Moments of a positive wave function for a sextic potential in two dimensions

(a) A particle in two dimensions has H = −∇² + V with V = r⁶/4 − 2r⁴ − 6r² (ħ²/2m = 1). E₀ is its lowest energy with angular momentum ℓ = 1. Enclose E₀ by the method of Handy and Bessis, with no trial state.
(b) As in (a), with V = 4r⁶ − 8r⁴ − 6r².

Bounds are rounded outwards (lower ones down, upper ones up). Gaps and percentages come from the rounded numbers as printed.

(a) Writing ψ = re^(iθ)f(r) makes f a radial function in 4 dimensions, with ∇²f = f″ + 3f′/r and weight r³.

The lowest eigenfunction f is positive, so μₙ = (r²ⁿ e^(r² − r⁴/8), f) are moments of a positive measure; set μ₀ = 1. Moving H onto the test function gives Eμₙ = (H(r²ⁿ e^(r² − r⁴/8)), f), which fixes each next moment.

Eμ₀ = −8μ₀ − 7μ₁ gives μ₁ = (−E − 8)/7. Now μ₁ ≥ 0, that is E ≤ −8.

Eμ₁ = −8μ₀ − 16μ₁ − 5μ₂ gives μ₂ = (E² + 24E + 72)/35. By Cauchy–Schwarz, μ₀μ₂ − μ₁² ≥ 0, that is E² + 44E + 92 ≥ 0. Its real zeros are near −41.799 and −2.20. It is negative on [−41.7, −8], so E₀ < −41.7.

Eμ₂ = −24μ₁ − 24μ₂ − 3μ₃ gives μ₃ = (−E³ − 48E² − 528E − 768)/105. By Cauchy–Schwarz, μ₁μ₃ − μ₂² ≥ 0, that is E⁴ + 68E³ + 1200E² + 7296E + 7584 ≥ 0. Its real zeros are near −44.738 and −1.30. It is negative on [−44.7, −41.7], so E₀ < −44.7.

Eμ₃ = −48μ₂ − 32μ₃ − μ₄ gives μ₄ = (E⁴ + 80E³ + 1920E² + 14208E + 14208)/105. By Cauchy–Schwarz, μ₂μ₄ − μ₃² ≥ 0, that is E⁶ + 108E⁵ + 4188E⁴ + 72960E³ + 563904E² + 1640448E + 1239552 ≥ 0. Its real zeros are near −46.0211, −11.0, −4.01 and −1.14. It is negative on [−46.02, −44.7], so E₀ < −46.02.

Eμ₄ = −80μ₃ − 40μ₄ + μ₅ gives μ₅ = (E⁵ + 120E⁴ + 5040E³ + 87168E² + 540288E + 506880)/105. It must be positive. Its real zeros are near −48.455, −36.2, −23.2, −11.0 and −1.13. It is negative for E ≤ −48.5, so E₀ > −48.5.

So −48.50 ≤ E₀ ≤ −46.02, a gap of 29% of the height above the bottom of the well (8.61). Numerically (uncertified) E₀ ≈ −46.242. On the same scale the lower bound misses it by 26%, and the upper bounds −8.00, −41.70, −44.70 and −46.02 by 444%, 53%, 18% and 2.6%.

(b) The lowest eigenfunction f is positive, so μₙ = (r²ⁿ e^(r² − r⁴/2), f) are moments of a positive measure; set μ₀ = 1. Moving H onto the test function gives Eμₙ = (H(r²ⁿ e^(r² − r⁴/2)), f), which fixes each next moment.

Eμ₀ = 2μ₁ − 8μ₀ gives μ₁ = (E + 8)/2. Now μ₁ ≥ 0, that is E ≥ −8.

Eμ₁ = −8μ₀ − 16μ₁ + 10μ₂ gives μ₂ = (E² + 24E + 144)/20. By Cauchy–Schwarz, μ₀μ₂ − μ₁² ≥ 0, that is −E² − 14E − 44 ≥ 0. Its real zeros are near −9.24 and −4.7639. It is negative for E ≥ −4.76, so E₀ < −4.76.

Eμ₂ = −24μ₁ − 24μ₂ + 18μ₃ gives μ₃ = (E³ + 48E² + 960E + 5376)/360. By Cauchy–Schwarz, μ₁μ₃ − μ₂² ≥ 0, that is −E⁴ − 38E³ − 264E² + 768E + 7104 ≥ 0. Its real zeros are near −27.9, −9.06, −5.8672 and 4.79. It is negative on [−8, −5.87], so E₀ > −5.87.

So −5.87 ≤ E₀ ≤ −4.76, a gap of 13% of the height above the bottom of the well (8.52). Numerically (uncertified) E₀ ≈ −5.193. On the same scale the lower bounds −8.00 and −5.87 miss it by 33% and 7.9%, and the upper by 5.1%.